Blume–Emery–Griffiths model on the square lattice of alternating rows, with J₁, J₁′, J₁″, K₁ and D

The infinite square lattice of alternating rows consists of the integer points (x, y), of type A for even y and B for odd y, with metric R² = x² + y². Each site has a spin S = 0 or ±1, and H = Σ J SᵢSⱼ + Σ K Sᵢ²Sⱼ² + Σ D Sᵢ², counting each pair once, with couplings labelled by symmetry class.

class | R² | example | pairs per site
1 | 1 | (0,0) to (0,1), A–B | 1
1′ | 1 | (0,0) to (1,0), A–A | 1/2
1″ | 1 | (0,1) to (1,1), B–B | 1/2

Bound the ground-state energy per site, E₀, for (J₁, J₁′, J₁″, K₁, D) = (5, 5, −2, 3, 4), (−8, 7, −5, 2, 5) and (5, 1, 1, 3, 1).

With spatial averages Q = ⟨S²⟩, C = ⟨SᵢSⱼ⟩ and X = ⟨Sᵢ²Sⱼ²⟩, the energy per site is E = J₁C₁ + (1/2)J₁′C₁′ + (1/2)J₁″C₁″ + K₁X₁ + (1/2)DQ_A + (1/2)DQ_B. An inequality that holds in every state of a small cluster can be averaged over all the cluster's symmetry images. That makes it a linear constraint on these moments in any configuration, periodic or not. Below, a, b, c, … are the values on a cluster's sites, in order, and brackets give the classes of their pairs. Each step adds a constraint that the last optimum violates, and minimizes E again. The steps were picked from a wider search, with the final certificate known.

For (5, 5, −2, 3, 4), E = 2Q_A + 2Q_B + 5C₁ + (5/2)C₁′ − C₁″ + 3X₁. Term by term, E ≥ −17/2 at the moments (Q_A, Q_B, C₁, C₁′, C₁″, X₁) = (0, 0, −1, −1, 1, 0).
On the pair a (0,1), b (1,1) [types BB; in class 1″], the integer N = b−a has ⟨N⟩ = 0 and ⟨N²⟩ = 2Q_B − 2C₁″, so N(N−1) ≥ 0 gives L₁ = Q_B − C₁″ ≥ 0. It was −1 at the last optimum; now linear programming gives E ≥ −15/2 at (0, 0, −1, −1, 0, 0).
On (0,0), (0,1) [types AB; in class 1], ab + a²b² ≥ 0 in all 3² states, so L₂ = C₁ + X₁ ≥ 0. It was −1; now E ≥ −9/2 at (0, 0, −1, −1, 0, 1).
On (0,0), (1,0) [types AA; in class 1′], a² + b² + 2ab ≥ 0 in all 3² states, so L₃ = Q_A + C₁′ ≥ 0. It was −1; now E ≥ −5/2 at (1, 0, −1, −1, 0, 1).
On the sites of L₂, b² − a²b² ≥ 0 in all 3² states, so L₄ = Q_B − X₁ ≥ 0. It was −1; now E ≥ −3/2 at (1, 1, −1, −1, 1, 1).
On the square a (0,0), b (1,0), c (0,1), d (1,1) [types AABB; ac, bd in class 1; ab in 1′; cd in 1″], a² + b² + c² + d² + 2ab + ac + bd − 2cd ≥ 0 in all 3⁴ states, so L₅ = Q_A + Q_B + C₁ + C₁′ − C₁″ ≥ 0. It was −1; now E ≥ −1/2 at (1, 0, 0, −1, 0, 0).
The certificate is E + 1/2 = 4L₂ + L₃ + L₄ + L₅ + (1/2)(1 + C₁′), in which no term is negative. From above, a search of periodic cells suggests S = +1 at (0,0); S = 0 at (1,1); otherwise S = −1, with periods (2,0), (0,2) (4-site cell). Per cell SᵢSⱼ sums to −2 over 4, −2 over 2 and 0 over 2 pairs, and the moments are (1, 1/2, −1/2, −1, 0, 1/2), so E₀ = −1/2.
Relative to the ordering energy (a uniformly random configuration’s energy minus this one’s), 4 + 1/2 = 9/2, the gap went 178%, 156%, 89%, 44%, 22%, 0, and dropping one constraint reopens it to 89% (L₂), 22% (L₃), 22% (L₄) or 22% (L₅). In this structure (0,1) and its periodic copies can each change at no cost, and no two share a term, so the residual entropy is at least (1/4) ln 2 per site.

For (−8, 7, −5, 2, 5), E = (5/2)Q_A + (5/2)Q_B − 8C₁ + (7/2)C₁′ − (5/2)C₁″ + 2X₁. With L₁ to L₅, E ≥ −9 at (1, 0, 1, −1, 0, 0).
On the sites of L₂, −ab + a²b² ≥ 0 in all 3² states, so L₆ = −C₁ + X₁ ≥ 0. It was −1; now E ≥ −7 at (1, 1, 1, −1, 1, 1).
On the square a (0,0), b (1,0), c (0,1), d (1,1) [types AABB], add these lines, whose means follow the arrows:
  a² + b² → 2Q_A
  c² + d² → 2Q_B
  −(ac + bd) → −2C₁
  ab → C₁′
  −cd → −C₁″
  −(a²c² + b²d²) → −2X₁
Over 3⁴ states the least sum is 0, so L₇ = 2Q_A + 2Q_B − 2C₁ + C₁′ − C₁″ − 2X₁ ≥ 0. It was −2; now E ≥ −4 at (1, 1, 1/2, −1, 1, 1/2).
On the sites of L₂, −a² − b² + a²b² ≥ −1 in all 3² states, so L₈ = 1 − Q_A − Q_B + X₁ ≥ 0. It was −1/2; now E ≥ −3 at (1, 1/3, 1/3, −1, 1/3, 1/3).
On the sites of L₅, a² + b² + c² + d² + 2ab − ac − bd − 2cd ≥ 0 in all 3⁴ states, so L₉ = Q_A + Q_B − C₁ + C₁′ − C₁″ ≥ 0. It was −1/3; now E ≥ −11/4 at (1, 1/2, 1/2, −1, 0, 1/2).
The certificate is E + 11/4 = (15/4)L₆ + (7/4)L₇ + (7/4)L₈ + (3/4)L₉ + (1 + C₁′). Take S = +1 at (0,0); S = 0 at (0,1); otherwise S = −1, with periods (2,0), (0,2) (4-site cell). Per cell SᵢSⱼ sums to 2 over 4, −2 over 2 and 0 over 2 pairs, which matches the optimum, so E₀ = −11/4.
Relative to the ordering energy, 38/9 + 11/4 = 251/36, the gap went 90%, 61%, 18%, 3.6%, 0, and dropping one constraint reopens it to 54% (L₆), 25% (L₇), 8.4% (L₈) or 3.6% (L₉). For general couplings the multipliers are 0 on L₃, (2J₁″ + 2K₁ + D − 2J₁)/4 on L₆, (−2J₁ − 2K₁ − D)/4 on L₇, (−2J₁ − 2J₁″ − 2K₁ − 3D)/4 on L₈, (2J₁ − 2J₁″ + 2K₁ + D)/4 on L₉ and (J₁′ + J₁″)/2 on (1 + C₁′). Varying J₁′ alone, the proof holds for J₁′ ≥ 5.

For (5, 1, 1, 3, 1), E = (1/2)Q_A + (1/2)Q_B + 5C₁ + (1/2)C₁′ + (1/2)C₁″ + 3X₁. With L₁ to L₉, E ≥ −2 at (0, 1, −1, 0, −1, 1).
The certificate is E + 2 = (7/2)L₂ + (1/2)L₃ + (1/2)L₄ + (3/2)(1 + C₁) + (1/2)(1 + C₁″). Take S = −1 where x + y ≡ 0 mod 2; otherwise S = +1 (4-site cell). Per cell SᵢSⱼ sums to −4 over 4, −2 over 2 and −2 over 2 pairs, and the moments are (1, 1, −1, −1, −1, 1), so E₀ = −2.
Relative to the ordering energy, 2 + 2 = 4, dropping one constraint reopens the gap to 88% (L₂), 13% (L₃) or 13% (L₄). The simpler choice of S = 0 everywhere has moments (0, 0, 0, 0, 0, 0), so the certificate's nonzero terms are 1 + C₁ = 1 and 1 + C₁″ = 1, and it lies (3/2)·1 + (1/2)·1 = 2 above the lower bound.

The searches whose results were kept took 0.3 s.